Squares of differential operators for a quartic dispersion

(a) On the line, with p = −i d/dx, let H = p⁴ + px²p + 2p² + x⁴ − x². Enclose E₀, the infimum of ⟨H⟩.
(b) As in (a), with H = p⁴ + px²p + 2p² + 4x⁴ − x².

Bounds are rounded outwards (lower ones down, upper ones up). Gaps and percentages come from the rounded numbers as printed.

(a) H is real, so take ψ real. Products are reduced by parts: ∫fψψ′ = −½∫f′ψ², ∫fψ′ψ″ = −½∫f′ψ′² and ∫fψψ″ = ∫(½f″ψ² − fψ′²).

The squares
  ‖ψ″ − (1/2)x²ψ + (5/8)ψ‖² = ⟨p⁴ + px²p − (5/4)p² + (1/4)x⁴ − (5/8)x² − 39/64⟩
  (3/4)‖x²ψ − (13/12)ψ‖² = ⟨(3/4)x⁴ − (13/8)x² + 169/192⟩
  (13/4)‖ψ′ + (8/13)xψ‖² = ⟨(13/4)p² + (16/13)x² − 2⟩
  (1/52)‖xψ‖² = ⟨(1/52)x²⟩
add up to ⟨H − 83/48⟩, so E₀ ≥ 83/48 > 1.729.

Mixing xψ′ into the squares does better:
  ‖ψ″ + x²ψ + (43/25)xψ′ + (3/5)ψ‖² = ⟨p⁴ + (599/625)px²p − (73/25)p² + x⁴ − (99/25)x² + 166/125⟩
  (26/625)‖xψ′ + (15/13)ψ‖² = ⟨(26/625)px²p + 12/1625⟩
  (123/25)‖ψ′ + (95/123)xψ‖² = ⟨(123/25)p² + (361/123)x² − 19/5⟩
  (77/3075)‖xψ‖² = ⟨(77/3075)x²⟩
These add up to ⟨H − 801/325⟩, so E₀ ≥ 801/325 > 2.464.

The state e^(−3x²/8) has ⟨p⁴⟩ = 27/64, ⟨px²p⟩ = 3/4, ⟨p²⟩ = 3/8, ⟨x⁴⟩ = 4/3 and ⟨x²⟩ = 2/3, so E₀ ≤ 27/64 + 3/4 + 3/4 + 4/3 − 2/3 = 497/192 < 2.589.

So 2.464 ≤ E₀ ≤ 2.589, a gap of 5.4% of the height above the least value of H's Weyl symbol (2.30). Numerically (uncertified) E₀ ≈ 2.5466. On the same scale the lower bounds 1.729 and 2.464 miss it by 36% and 3.6%, and the upper by 1.8%.

(b) The squares
  ‖ψ″ − (1/2)x²ψ + ψ‖² = ⟨p⁴ + px²p − 2p² + (1/4)x⁴ − x²⟩
  (15/4)‖x²ψ − (8/15)ψ‖² = ⟨(15/4)x⁴ − 4x² + 16/15⟩
  4‖ψ′ + xψ‖² = ⟨4p² + 4x² − 4⟩
add up to ⟨H − 44/15⟩, so E₀ ≥ 44/15 > 2.933.

Mixing xψ′ into the squares does better:
  ‖ψ″ + 2x²ψ + (67/30)xψ′ + (9/10)ψ‖² = ⟨p⁴ + (889/900)px²p − (121/30)p² + 4x⁴ − (49/5)x² + 14/5⟩
  (11/900)‖xψ′ − (9/11)ψ‖² = ⟨(11/900)px²p + 1/55⟩
  (181/30)‖ψ′ + (218/181)xψ‖² = ⟨(181/30)p² + (23762/2715)x² − 109/15⟩
  (26/543)‖xψ‖² = ⟨(26/543)x²⟩
These add up to ⟨H − 734/165⟩, so E₀ ≥ 734/165 > 4.448.

The state e^(−2x²/3) has ⟨p⁴⟩ = 4/3, ⟨px²p⟩ = 3/4, ⟨p²⟩ = 2/3, ⟨x⁴⟩ = 27/64 and ⟨x²⟩ = 3/8, so E₀ ≤ 4/3 + 3/4 + 4/3 + 27/16 − 3/8 = 227/48 < 4.730.

The state (1 + x²/3)e^(−5x²/6) has ⟨p⁴⟩ = 1475/1476, ⟨px²p⟩ = 131/164, ⟨p²⟩ = 145/246, ⟨x⁴⟩ = 423/820 and ⟨x²⟩ = 35/82, so E₀ ≤ 1475/1476 + 131/164 + 145/123 + 423/205 − 35/82 = 8512/1845 < 4.614.

So 4.448 ≤ E₀ ≤ 4.614, a gap of 4.0% of the height above the least value of H's Weyl symbol (4.14). Numerically (uncertified) E₀ ≈ 4.5821. On the same scale the lower bounds 2.933 and 4.448 miss it by 40% and 3.2%, and the upper bounds 4.730 and 4.614 by 3.6% and 0.77%.